The ⁶F terms of g¹¹ with Coulomb repulsion on a sphere: a test of Hund's first rule by pair counting

Eleven electrons occupy the 18 states of one l = 4 shell, without spin–orbit coupling. With n_λ the number of pairs of orbital angular momentum λ,
H = 100 n₀ + 17 n₁ + 20 n₂ − 7 n₃ − n₄ − 17 n₅ − 6 n₆ − 18 n₇ + 20 n₈,
scaled and rounded from Coulomb repulsion on a sphere's surface, less its monopole part. Bound E, the lowest of the six ⁶F terms, and compare it with the term that Hund's rules pick.

Bounds are rounded outwards (lower ones down, upper ones up), the certificate's collected terms down, and the distance to Hund's term up. Gaps and percentages come from the printed numbers.

Hund's term ⁸K occurs once and contains the determinant with m = 4, …, −4 up and m = 4, 3 down. That has n₀ = 2/9, n₁ = 11/3, n₂ = 10/9, n₃ = 77/9, n₄ = 2, n₅ = 121/9, n₆ = 26/9, n₇ = 58/3 and n₈ = 34/9, so E(⁸K) ≈ −473.44.

Minimizing ⟨H⟩ over mean n_λ ≥ 0, under conditions that every state obeys, bounds E from below. Of the 55 pairs, spin 5/2 makes Y = n₁ + n₃ + n₅ + n₇ = S(S + 1)/2 + 3·11·9/8 = 83/2 triplets. L = 3 fixes X = 2 n₁ + 6 n₂ + 12 n₃ + 20 n₄ + 30 n₅ + 42 n₆ + 56 n₇ + 72 n₈ at 12 + 11·9·20 = 1992. So E ≥ −793.5, at n₅ = 899/26, n₆ = 27/2 and n₇ = 90/13. The squares of the charge and spin multipoles of rank k ≤ 8 can't be negative: G_k = 11 + 2 Σ R_k n_λ ≥ 0 and G′_k = 33 + 2 (Σ_(λ odd) − 3 Σ_(λ even)) R_k n_λ ≥ 0, with the 6j symbol R_k = 9(−1)^λ{4 4 λ; 4 4 k}. The seven holes form pairs too. In a channel of w = 2λ + 1 (singlet) or 3(2λ + 1) (triplet) states, reordering the operators counts h_λ = n_λ + w(1 − 2·11/18) ≥ 0 of them, so n₀ ≥ 2/9, n₁ ≥ 2, n₂ ≥ 10/9, n₃ ≥ 14/3, n₄ ≥ 2, n₅ ≥ 22/3, n₆ ≥ 26/9, n₇ ≥ 10 and n₈ ≥ 34/9. With v particles unpaired (the seniority), the quasi-spin Casimir gives n₀ = (11 − v)(9 − v)/36. The levels divide into 1 with v = 5 and 5 with v = 7, so n₀ ≤ 2/3.

Each step imposes the violated condition that raises the bound most. Only the closest runners-up are named, and bounds come from the unrounded minima.
1. G₂ = 11 + (1540 n₀ + 1309 n₁ + 883 n₂ + 334 n₃ − 230 n₄ − 665 n₅ − 791 n₆ − 392 n₇ + 784 n₈)/770 is −36.3 there. Imposing G₂ ≥ 0 gives E ≥ −592.4, at n₃ ≈ 14.29, n₄ ≈ 12.98, n₇ ≈ 27.21 and n₈ ≈ 0.518. In its place, n₈ ≥ 34/9 would give −690.9, n₁ ≥ 2 would give −727.6 and G′₆ (which was −14) would give −729.7.
2. G₄ = 11 + (2002 n₀ + 1001 n₁ − 299 n₂ − 949 n₃ − 467 n₄ + 581 n₅ + 721 n₆ − 784 n₇ + 196 n₈)/1001 is −29.8 there. Imposing G₄ ≥ 0 gives E ≥ −480.9, at n₁ ≈ 6.19, n₃ ≈ 11.68, n₅ ≈ 1.95, n₆ = 27/2 and n₇ ≈ 21.68. In its place, n₈ ≥ 34/9 would give −529.4, n₅ ≥ 22/3 would give −539.3 and G′₇ (which was −13) would give −561.3.
3. Imposing n₀ ≥ 2/9 gives E ≥ −467.0, at n₀ = 2/9, n₁ ≈ 5.90, n₃ ≈ 11.72, n₅ ≈ 2.13, n₆ = 239/18 and n₇ ≈ 21.75. In its place, n₈ ≥ 34/9 would give −472.9.
4. Imposing n₈ ≥ 34/9 gives E ≥ −459.0, at n₀ = 2/9, n₁ = 53/25, n₃ ≈ 14.93, n₅ ≈ 8.91, n₆ = 19/2, n₇ ≈ 15.54 and n₈ = 34/9. In its place, G₃ (which was −17) would give −460.5.
5. Imposing n₂ ≥ 10/9 gives E ≥ −455.7, at n₀ = 2/9, n₁ ≈ 1.71, n₂ = 10/9, n₃ ≈ 13.79, n₅ ≈ 10.15, n₆ = 151/18, n₇ ≈ 15.85 and n₈ = 34/9. In its place, G₇ (which was −5.5) would give −456.4.
6. G₇ = 11 − (1430 n₀ − 572 n₁ − 364 n₂ + 728 n₃ − 560 n₄ + 260 n₅ − 76 n₆ + 13 n₇ − n₈)/715 is −4.6 there. Imposing G₇ ≥ 0 gives E ≥ −453.5, at n₀ = 2/9, n₁ ≈ 2.23, n₂ = 10/9, n₃ ≈ 10.97, n₄ ≈ 2.75, n₅ ≈ 11.52, n₆ ≈ 5.64, n₇ ≈ 16.78 and n₈ = 34/9. In its place, n₄ ≥ 2 would give −454.1.
Now all 25 hold. For a certificate, subtract the conditions with rounded multipliers, collect terms, and give all 55 pairs the lowest coefficient:
H ≥ H − 12.29 G₂ − 3.824 G₄ − 64.41 h₀ − 3.272 h₈ − 2.559 h₂ − 0.4784 G₇ + 12.39 (Y − 83/2) + 0.01184 (X − 1992)
≥ −690.770 + 4.318 n₀ + 4.313 n₁ + 4.317 n₂ + 4.313 n₃ + 4.317 n₄ + 4.313 n₅ + 4.317 n₆ + 4.313 n₇ + 4.317 n₈
≥ −690.770 + 55·4.313 ≥ −453.6. The unrounded certificate, which isn't printed, proves the stronger −453.5.

The best ⁶F vector in 52 determinants, with n_λ ≈ 0.25, 3.62, 1.47, 8.26, 3.16, 12.40, 4.79, 17.22, 3.84, gives E ≤ −417.5. Its excess of 36.1 over −453.6 comes from the certificate's terms (multiplier times value in the unrounded state), led by 12.29·1.50 for G₂ (51%), 3.824·3.29 for G₄ (35%), 64.41·0.0305 for h₀ (5%), 0.4784·3.89 for G₇ (5%) and 2.559·0.356 for h₂ (3%). The linear program (5 ms) leaves a gap of 64% of 56.0, that vector's distance to ⁸K. For O cubic in the fermion operators, O†O + OO† ≥ 0 has no three-body part. These T1 and T2 conditions (0.1 s) raise the bound to −436.2 (gap 33%).
So 37.2 ≤ E − E(⁸K) ≤ 56.0, with the lower bound from the run with T1 and T2, whose own certificate isn't printed. The ⁶F terms obey Hund's first rule, as is proved from step 3 on.

Lower and upper bounds on the lowest term of each of these types, measured from ⁸K:
term | how many | linear program | + T1, T2 | at most
⁶S | 1 | 49.9 | 75.2 | 117.9
⁶P | 3 | 20.0 | 39.7 | 63.6
⁶D | 5 | 20.0 | 38.4 | 60.9
⁶F | 6 | 19.9 | 37.2 | 56.0
⁶G | 7 | 19.8 | 36.1 | 57.1
⁶H | 7 | 19.7 | 35.0 | 50.1
⁶I | 7 | 19.5 | 33.7 | 53.5
⁶K | 6 | 19.5 | 33.1 | 58.3
⁶L | 5 | 19.6 | 33.7 | 54.7